Boundary terms in a cluster bound for the t–J model on a chain with four-rings and four sites per cell at n = 1/4

Spin-½ electrons move on an infinite one-dimensional lattice with sites A, B, C and D in each cell, and the operators c are projected so that no site is doubly occupied. Each cell's bonds, with the far end's cell offset in brackets, are of four types:
  α: A–B
  β: B–D
  γ: C–D
  δ: A–B(1), B–A(1)
Coordination numbers are 3 for A, 4 for B, 1 for C, and 2 for D.

  H = Σ_bonds [−t T_ij + J(S_i·S_j − (1/4) n_i n_j)],

with T_ij = Σ_σ (c†_iσ c_jσ + h.c.), n_i = n_i↑ + n_i↓ and S_i the spin at i. Here t = 1 and J = 0.4. There are n = 1/4 electrons per site, or 1 per cell, and e is the ground-state energy per site.

Take the cluster B0 C0 D0 A1 B1 B2, with sites numbered 1 to 6 in that order. Sites are named by position, so B1 is site B of cell 1. Which equalities between the means of equivalent operators raise its lower bound on e most, starting from equal weights?

Bounds are rounded outwards (lower ones down, upper ones up). Gaps and percentages come from the printed numbers.

Averaging a ground state over the lattice's symmetries keeps its energy and gives equivalent terms equal means. So if a cluster operator h has the same total coefficient, for each type of term, as one cell of H − μ Σ n_i, then 4e − μ = ⟨h⟩, which is at least the lowest level λ of h over all sectors of particle number and Sᶻ. Each bound has its own best μ, and a cluster's means refer to a mixture of the lowest states of h with the right density. The cluster has the bonds α 45, β 13, γ 23, δ 14 46. Equal weights give
  h = −(T_13 + T_14 + T_23 + T_45 + T_46) + 0.4(S_1·S_3 + S_1·S_4 + S_2·S_3 + S_4·S_5 + S_4·S_6) − 0.1(n_1 n_3 + n_1 n_4 + n_2 n_3 + n_4 n_5 + n_4 n_6) − μ[(n_2 + n_3 + n_4) + (1/3)(n_1 + n_5 + n_6)],
and e ≥ −0.6560 at μ ≈ −1.93. The largest sector has 90 states. Some of the means that should agree are (uncertified)
  T_14 0.531, T_46 0.605;
  S_1·S_4 −0.105, S_4·S_6 −0.038;
  n_1 n_4 0.140, n_4 n_6 0.051;
  n_1 0.557, n_5 0.366, n_6 0.366.

Upper bounds come from trial states. Uncorrelated sites, filled at random, have energy −1/128. A Fermi sea with one fixed spin direction on each site (a net spin of 0.12 per site) gives e ≤ −0.5070. Matrix-product states of bond dimension 16, 40 and 100 give e ≤ −0.5386, −0.5439 and −0.5447. A gap is the distance from a lower bound to −0.5447, relative to the energy −1/128 + 0.5447 ≈ 0.5369 gained over the uncorrelated sites.

If operators F and G are equivalent in the lattice, a multiple of F − G may be added to h, and the best one forces ⟨F⟩ = ⟨G⟩. We write S_ij = ½ c†_i σ c_j + h.c. (σ being the Pauli matrices). For the five types of operator whose means disagree most, among simple ones on up to three orbitals, imposing just the most violated relation gives
  n_1 T_45 − n_6 T_45, with mean 0.211: e ≥ −0.6469;
  n_1 − n_6, with mean 0.191: e ≥ −0.6507;
  n_1 T_56 − n_6 T_15, with mean 0.161: e ≥ −0.6492;
  S_6·S_45 − S_1·S_45, with mean 0.158: e ≥ −0.6469;
  T_56 − T_15, with mean 0.137: e ≥ −0.6527.
Each step below makes such trials and keeps the best, reoptimizing all coefficients. An arrow is a translation, and ~ another symmetry.
step | F | G | their sites | ⟨F⟩, ⟨G⟩ before | both after | lower bound | its rise as a share of the starting gap
1 | n_1 T_45 | n_6 T_45 | B0 A1 B1 ~ B2 A1 B1 | 0.314, 0.103 | 0.210 | −0.6469 | 8.2%
2 | n_6 | n_5 | B2 → B1 | 0.496, 0.346 | 0.439 | −0.6442 | 2.4%
3 | T_56 | T_15 | B1 B2 → B0 B1 | 0.615, 0.570 | 0.586 | −0.6438 | 0.4%
4 | n_6 T_15 | n_1 T_56 | B2 B0 B1 ~ B0 B1 B2 | 0.273, 0.268 | 0.268 | −0.6437 | 0.1%
5 | n_1 | n_5 | B0 → B1 | 0.433, 0.421 | 0.431 | −0.6431 | 0.5%

Steps 1, 3 and 4 bring in operators that h did not contain. Rounded to three decimals, the final certificate, at μ = −1.79, adds to h
  0.331(n_1 T_45 − n_6 T_45) − 0.299(n_6 − n_5) + 0.436(T_56 − T_15) + 0.763(n_6 T_15 − n_1 T_56) + 0.449(n_1 − n_5).
With 0, 1, 2, … electrons the lowest levels are about 0.00, −0.782, −0.782, −0.47, 0.64, 3.00, 5.78. The proved minimum gives e ≥ [−0.7821 − 1.79]/4 ≥ −0.6431.

Optimizing the weights of H's terms imposes 5 relations and gives −0.6439. Whole families add to that:
family | more relations | lower bound | share of that gap closed
+ T_ij | 1 | −0.6432 | 0.7%
+ n_i n_j | 1 | −0.6436 | 0.3%
+ S_i·S_j | 1 | −0.6436 | 0.3%
+ n_k T_ij | 5 | −0.6436 | 0.3%
+ S_k·S_ij | 5 | −0.6436 | 0.3%
+ the families on up to two orbitals together | 3 | −0.6430 | 0.9%
+ the families on up to three orbitals together | 19 | −0.6430 | 0.9%
The single families' largest mismatches at the optimized weights are T_56 0.615 against T_15 0.578; n_1 n_5 0.138 against n_5 n_6 0.124; S_5·S_6 −0.093 against S_1·S_5 −0.103; n_1 T_56 0.287 against n_6 T_15 0.272; S_6·S_15 −0.204 against S_1·S_56 −0.215.
The families n_k n_i n_j and n_k S_i·S_j, with six relations in all, gain next to nothing alone and have no row. The last row took <0.1 s from a warm start, and the five chosen relations reach 99.2% of its gain over their starting point.

The gap 0.0983 of the best bound splits among the terms of H by the difference of their uncertified means:
term | coefficient per site | mean in the bound | in the best trial state | part of the gap
T_ij on α bonds | −0.25 | 0.630 | 0.501 | 0.032
T_ij on β bonds | −0.25 | 0.494 | 0.514 | −0.005
T_ij on γ bonds | −0.25 | 0.171 | 0.272 | −0.025
T_ij on δ bonds | −0.5 | 0.584 | 0.415 | 0.085
S_i·S_j on δ bonds | 0.2 | −0.067 | −0.018 | 0.010
Seven smaller terms, not listed, make up 0.001.

Result: −0.6430 ≤ e ≤ −0.5447, a gap of 18%. The lower bound comes from adding the families on up to two orbitals together, by a separate certificate that is not shown. The best mean-field energy found, −0.5070, is too high by 0.0377 to 0.1360.